Two-sided bounds for a Dirac particle in the Yukawa potential

In the continuum in two dimensions (ħ = c = 1, unit mass), the radial Dirac equations are G′ + κG/r = (1 + E − V)F and F′ − κF/r = (1 − E + V)G, with V = −0.3e^(−0.06r)/r. The less singular solution is taken at r = 0. Bound the lowest level above −1 for κ = −1/2, κ = −3/2 and κ = 1/2. Errors are relative to the binding energy 1 − E.

Bounds are rounded outwards (lower ones down, upper ones up). Errors come from the printed numbers.

Eliminating F shows that Q = ∫[(G′ + κG/r)²/(1 + E − V) + (1 − E + V)G²] dr vanishes on an eigenfunction. Its denominator is positive for E > −1, as V ≤ 0. Completing the square with any guess y(r) for −F/G gives Q ≥ ∫(1 + y²)(L − E)G² dr, where L = V + (1 − y² + y′ − 2κy/r)/(1 + y²). So E ≥ inf L. Since Q falls as E rises, any G with Q < 0 at a trial energy under 1 puts a level below it (Talman's minimax). Averages are taken in G². From a simple start, and with coefficients from convex optimization, each step adds the term that does best and can be rounded and proved in interval arithmetic, with near ties going to the shorter formula. A few of the others, picked by rank, are compared with it, using unrounded and uncertified optima. The tables give L at a few radii, the lower bound's error, and the time to round and prove it. Errors are measured from the middle of a validated node count's interval.

Take κ = −1/2. As V ≥ −0.3/r, E ≥ √(1 − (0.3/0.5)²) ≥ 0.800 (9.4%).
1. With y = 1/3, L = V + (8/9 + 1/(3r))/(10/9) ≥ 0.8, tightest at r = ∞.
2. Adding r/(5 + r) removes 88% of the error. That gain would be 99% as large with e^(−0.2r) and 18% with r/√(0.04 + r²). With y = 0.335 − 0.016r/(5 + r), y′ + y/r = 0.335/r − 0.016(10 + r)/(5 + r)² and L ≥ 0.8152, tightest at r ≈ 0.59 and ∞.
3. Adding r e^(−0.2r) removes 98% of the error. That gain would be 92% as large with e^(−0.5r) and 35% with r/(1 + r²). With y = 0.33335 − 0.0162r/(5 + r) + 0.002673r e^(−0.2r), y′ + y/r = 0.33335/r − 0.0162(10 + r)/(5 + r)² + 0.0005346(10 − r)e^(−0.2r) and L ≥ 0.817179, tightest at r ≈ 0.24 and 1.9.
4. Adding r/√(4 + r²) removes 33% of the error. That gain would be 37% as large with r e^(−2r) and 9.8% with 1/(0.05 + r). With y = 0.33334 − 0.015r/(5 + r) + 0.0031r e^(−0.2r) − 0.00119r/√(4 + r²), y′ + y/r = 0.33334/r − 0.015(10 + r)/(5 + r)² + 0.00062(10 − r)e^(−0.2r) − 0.00119(8 + r²)/(4 + r²)^(3/2) and L ≥ 0.817194, tightest at r ≈ 0.43 and 2.7.
A node count gives 0.81722501 < E < 0.81722502.
step | L(0.09) | L(0.47) | L(1.2) | L(2.6) | L(5) | error | time
1 | 0.818 | 0.818 | 0.817 | 0.817 | 0.816 | 9.4% | 10 ms
2 | 0.8247 | 0.8155 | 0.8162 | 0.8185 | 0.8207 | 1.1% | 70 ms
3 | 0.817226 | 0.817191 | 0.817194 | 0.817207 | 0.817773 | 0.025% | 0.2 s
4 | 0.817240 | 0.817196 | 0.817221 | 0.817195 | 0.817549 | 0.017% | 0.3 s
G = √r e^(−0.69r) has ⟨V⟩ ≈ −0.396750 and ⟨0.69²/(1.8256 − V)⟩ ≈ 0.222314, whose sum is below −0.1744, so E ≤ 0.8256 (4.6%). G = r^0.4 e^(−0.599r) has ⟨V⟩ ≈ −0.4320251477 and ⟨(0.1/r + 0.599)²/(1.817226 − V)⟩ ≈ 0.2492503748, whose sum is below −0.182774, so E ≤ 0.817226 (0.00054%). The Schrödinger equation gives about 0.8371, rest mass included, which these bounds exclude even without the node count.

Take κ = −3/2. As V ≥ −0.3/r, E ≥ √(1 − (0.3/1.5)²) ≥ 0.9797 (205%).
1. With y = 0.102, L = V + (0.989596 + 0.306/r)/1.010404 ≥ 0.9794, tightest at r = ∞.
2. Adding 1/(50 + r) removes 99.95% of the error. That gain would be 99.6% as large with e^(−0.02r). With y = 0.0416 + 2.981/(50 + r), y′ + 3y/r = 0.1248/r + 5.962(75 + r)/(r(50 + r)²) and L ≥ 0.9933415, tightest at r ≈ 6.1.
3. Adding r/(2500 + r²) removes 85% of the error. That gain would be 82% as large with r/√(25 + r²). With y = 0.051 + 2.502/(50 + r) − 0.3724r/(2500 + r²), y′ + 3y/r = 0.153/r + 5.004(75 + r)/(r(50 + r)²) − 0.7448(5000 + r²)/(2500 + r²)² and L ≥ 0.99334703, tightest at r ≈ 3.9 and 13.
A node count gives 0.993347982 < E < 0.993347983.
step | L(2) | L(5.5) | L(10) | L(17) | L(30) | error | time
1 | 0.9978 | 0.9953 | 0.9932 | 0.9909 | 0.9878 | 210% | 10 ms
2 | 0.9934390 | 0.9933420 | 0.9933456 | 0.9933436 | 0.9933599 | 0.097% | 0.1 s
3 | 0.99335114 | 0.99334747 | 0.99334743 | 0.99334765 | 0.99335602 | 0.014% | 0.2 s
G = r^(3/2) e^(−0.18r) has ⟨V⟩ = −972/42875 ≈ −0.02267055 and ⟨0.18²/(1.993403 − V)⟩ ≈ 0.01607300, whose sum is below −0.006597, so E ≤ 0.993403 (0.83%). G = r^1.42 e^(−0.174r) has ⟨V⟩ ≈ −0.02339873 and ⟨(0.08/r + 0.174)²/(1.993364 − V)⟩ ≈ 0.01676246, whose sum is below −0.006636, so E ≤ 0.993364 (0.24%).

Take κ = 1/2.
1. With y = 0.083 − 0.84/(0.5 + r), y′ − y/r = −0.083/r + 1.68(1 + 4r)/(r(1 + 2r)²) and L ≥ 0.98614, tightest at r ≈ 3.4 and ∞.
2. Adding r/(20 + r) removes 89% of the error. That gain would be 98% as large with 1/(50 + r). With y = 0.124 − 24/(23(0.5 + r)) − 0.06r/(20 + r), y′ − y/r = −0.124/r + 48(1 + 4r)/(23r(1 + 2r)²) + 0.06r/(20 + r)² and L ≥ 0.99113, tightest at r ≈ 2.1 and 9.8.
3. Adding r/√(0.25 + r²) removes 73% of the error. That gain would be 86% as large with r/(1 + r²). With y = −0.38 − 1.039/(0.5 + r) − 0.0572r/(20 + r) + 0.50054r/√(0.25 + r²), y′ − y/r = 0.38/r + 2.078(1 + 4r)/(r(1 + 2r)²) + 0.0572r/(20 + r)² − 4.00432r²/(1 + 4r²)^(3/2) and L ≥ 0.9916, tightest at r ≈ 2.2, 8.6 and 100.
A node count gives 0.991776 < E < 0.991777.
step | L(1) | L(4.6) | L(8.9) | L(15) | L(30) | error | time
1 | 1.03948 | 0.98697 | 0.99038 | 0.99178 | 0.99127 | 69% | 0.1 s
2 | 0.99974 | 0.99140 | 0.99117 | 0.99125 | 0.99143 | 7.9% | 0.3 s
3 | 0.99611 | 0.99175 | 0.99161 | 0.99173 | 0.99187 | 2.1% | 0.6 s
G = r^(3/2) e^(−0.21r) has ⟨V⟩ = −7203/256000 ≈ −0.0281367 and ⟨(2/r − 0.21)²/(1.9923 − V)⟩ ≈ 0.0204356, whose sum is below −0.0077, so E ≤ 0.9923 (6.4%). G = r^1.16 e^(−0.164r) has ⟨V⟩ ≈ −0.0287240 and ⟨(1.66/r − 0.164)²/(1.99188 − V)⟩ ≈ 0.0206013, whose sum is below −0.00812, so E ≤ 0.99188 (1.3%).

Without the node counts, the best bounds above put E(−3/2) − E(−1/2) between 0.176121 and 0.176170, and E(1/2) − E(−3/2) between −0.00177 and −0.00146, which fixes the sign of this spin–orbit splitting.